The 5fδ level of NB¹¹⁺ at R = 1.5 bohr

An electron in ℝ³ has H = −½Δ − 7/r_A − 5/r_B in atomic units, with A and B fixed 1.5 apart. In ξ = (r_A+r_B)/1.5 and η = (r_B−r_A)/1.5, 5fδ has axial angular momentum m = 2, one node in ξ and one node in η. We enclose the 5fδ eigenvalue E.

Bounds are rounded outwards (lower ones down, upper ones up). Gaps and percentages come from the printed numbers, unless stated otherwise.

At R = 0 the level is the 5f state of charge 12, at −72/25. 4dδ and 5fδ never cross, so at large R they end at −49/32 (n = 4 on A) and −49/50 (n = 5 on A), 5fδ with parabolic numbers n₁ = 1, n₂ = 1.

With E = −(8/9)p², 2r_Ar_B(H−E) splits into
X = −∂(ξ²−1)∂ + 4/(ξ²−1) + p²(ξ²−1) − 18ξ on ξ > 1 and Y = −∂(1−η²)∂ + 4/(1−η²) + p²(1−η²) − 3η on |η| < 1.
Let α be X's second eigenvalue, and β Y's second. Both grow with p, and they cancel at the p of 5fδ. So any p and λ with α ≥ λ ≥ −β prove E ≥ −(8/9)p², and the reverse inequalities prove the reverse.

For a lower bound take p = 1.76 and λ = −14.05, and put ν = 18/2p = 225/44 and x = 3.52(ξ−1). Expand in Laguerre functions, f = x e^(−x/2) Σ cₖLₖ⁽²⁾(x), whose squared norms go as the binomials C(k+2,2). X is the diagonal 7.04(k+3/2) − ν(ν−1) − 18, plus D†D with D = x d/dx + x/2 − 181/44, minus 7.04/(x+7.04). D†D is a sum of squares that link neighbouring k. The last term is −1 plus more squares, since f²x/(x+7.04) is the minimum of (f−d)² + xd²/7.04 over a second series d with coefficients dₖ. Dropping the squares that reach k ≥ 4 can only lower X + 14.05. It leaves a diagonal tail ≥ 12.7 and this form, exact in the proof and rounded here:
−15.43c₀² − 25.16c₁² − 8.074c₂² + 56.94c₃² + (3.114c₀ + 3c₁)² + 3(2.114c₁ + 4c₂)² + 6(1.114c₂ + 5c₃)² + (c₀ − d₀)² + 3(c₁ − d₁)² + 6(c₂ − d₂)² + 10(c₃ − d₃)² + 0.4261(d₀ − d₁)² + 1.705(d₁ − d₂)² + 4.261(d₂ − d₃)².
Gaussian elimination, here and below on the exact form, gives the pivots 1.43 (d₀), −5.43 (c₀), 5.02 (d₁), 13.8 (c₁), 11.3 (d₂), 5.62 (c₂), 12.3 (d₃), 18.3 (c₃). Each negative one counts an eigenvalue under λ, and with one negative pivot, α ≥ −14.05.

On series Σ (2l+1)uₗPₗ⁽²⁾(η) of associated Legendre functions, Y − 14.05 has the form Σ C(l+2,4)[(2l+1)(l²+l−17.05)uₗ² + 3(l+3)(uₗ−uₗ₊₁)² + 3.0976(l+3)(l+4)(uₗ−uₗ₊₂)²/(2l+3)]. Dropping the squares that reach l ≥ 7 leaves a tail ≥ 38.95 and this symmetric 5×5 band matrix:
l | diagonal | to l+1 | to l+2 | pivot
2 | −26.97 | −15 | −13.28 | −27.0
3 | 0.5273 | −90 | −72.28 | 8.87
4 | 1053 | −315 | −236.5 | 290
5 | 6213 | −840 | – | 2255
6 | 23781 | – | – | 22386
With one negative pivot, β ≥ 14.05 and E ≥ −(8/9)(1.76)² ≥ −2.754.

For an upper bound keep every square, but set the coefficients with k ≥ 4 or l ≥ 7 to zero, which can only raise α and β. At p = 1.75, λ = −14.2 and ν = 36/7, X + 14.2 gives
−15.61c₀² − 25.82c₁² − 9.637c₂² + 53.94c₃² + (3.143c₀ + 3c₁)² + 3(2.143c₁ + 4c₂)² + 6(1.143c₂ + 5c₃)² + 10(0.1429c₃)² + (c₀ − d₀)² + 3(c₁ − d₁)² + 6(c₂ − d₂)² + 10(c₃ − d₃)² + 0.4286(d₀ − d₁)² + 1.714(d₁ − d₂)² + 4.286(d₂ − d₃)² + 8.571d₃²,
with pivots 1.43 (d₀), −5.43 (c₀), 5.03 (d₁), 13.9 (c₁), 11.3 (d₂), 3.26 (c₂), 20.6 (d₃), −147 (c₃), so α < −14.2. Y − 14.2 gives Σ C(l+2,4)[(2l+1)(l²+l−17.2)uₗ² + 3(l+3)(uₗ−uₗ₊₁)² + 3.0625(l+3)(l+4)(uₗ−uₗ₊₂)²/(2l+3)]:
l | diagonal | to l+1 | to l+2 | pivot
2 | −27.88 | −15 | −13.13 | −27.9
3 | −5.542 | −90 | −71.46 | 2.53
4 | 1030 | −315 | −233.9 | −1683
5 | 6748 | −840 | – | 8927
6 | 26818 | – | – | 26826
With 2 negative pivots, β < 14.2 and E < −2.722.

Keeping N Laguerre and L Legendre terms, and tuning p, gives these bounds on E. The spreads are the distances between the two bounds on α, and on β, at the true p.
N | L | α spread | β spread | lower | upper | gap/(−E) | time
0 | 0 | – | – | −4.42 | none | – | 5 ms
3 | 3 | 0.3 | 2 | −3.01 | −2.72 | 11% | 8 ms
4 | 5 | 0.0001 | 0.004 | −2.74880 | −2.74835 | 0.016% | 7 ms
4 | 7 | 0.0001 | 1×10⁻⁶ | −2.748372 | −2.748354 | 0.00065% | 7 ms
5 | 7 | 2×10⁻⁶ | 1×10⁻⁶ | −2.74836466 | −2.74836430 | 1.3×10⁻⁵% | 9 ms
6 | 9 | 7×10⁻⁸ | 1×10⁻¹⁰ | −2.7483644233 | −2.7483644150 | 3.0×10⁻⁷% | 8 ms
The first row, with no squares, solves 10p + 9/p − 81/p² = 10. With long cuts but one whole group of squares omitted, the bound is −3.53 without D†D (28% too low), −3.12 without 3(1−η) (14% too low), −3.02 without p²(1−η²) (9.9% too low) and −2.791 without the differences of the dₖ (1.6% too low).

Uncertified, the eigenfunctions of X and Y for 5fδ have ⟨ξ⟩ = 2.579, ⟨ξ²⟩ = 8.282, ⟨η⟩ = −0.019 and ⟨η²⟩ = 0.334. So ⟨1/r_A⟩ = (4/3)(2.579 − 0.019)/(8.282 − 0.334) = 0.429, ⟨1/r_B⟩ = (4/3)(2.579 + 0.019)/(8.282 − 0.334) = 0.436. Their unrounded values give ⟨−½Δ⟩ = 2.44 and, by the virial theorem, dE/dR = 0.21.

Changing the number of η nodes from 1, cuts that reach a gap of 0.01% before rounding give:
level | ξ, η nodes | p | N | L | E
4dδ | 1, 0 | 2.0 | 4 | 5 | [−3.4642, −3.4640]
5fδ | 1, 1 | 1.8 | 4 | 6 | [−2.7484, −2.7483]
6gδ | 1, 2 | 1.5 | 5 | 6 | [−2.0358, −2.0356]
7hδ | 1, 3 | 1.3 | 6 | 7 | [−1.4987, −1.4986]
8iδ | 1, 4 | 1.1 | 7 | 8 | [−1.1399, −1.1398]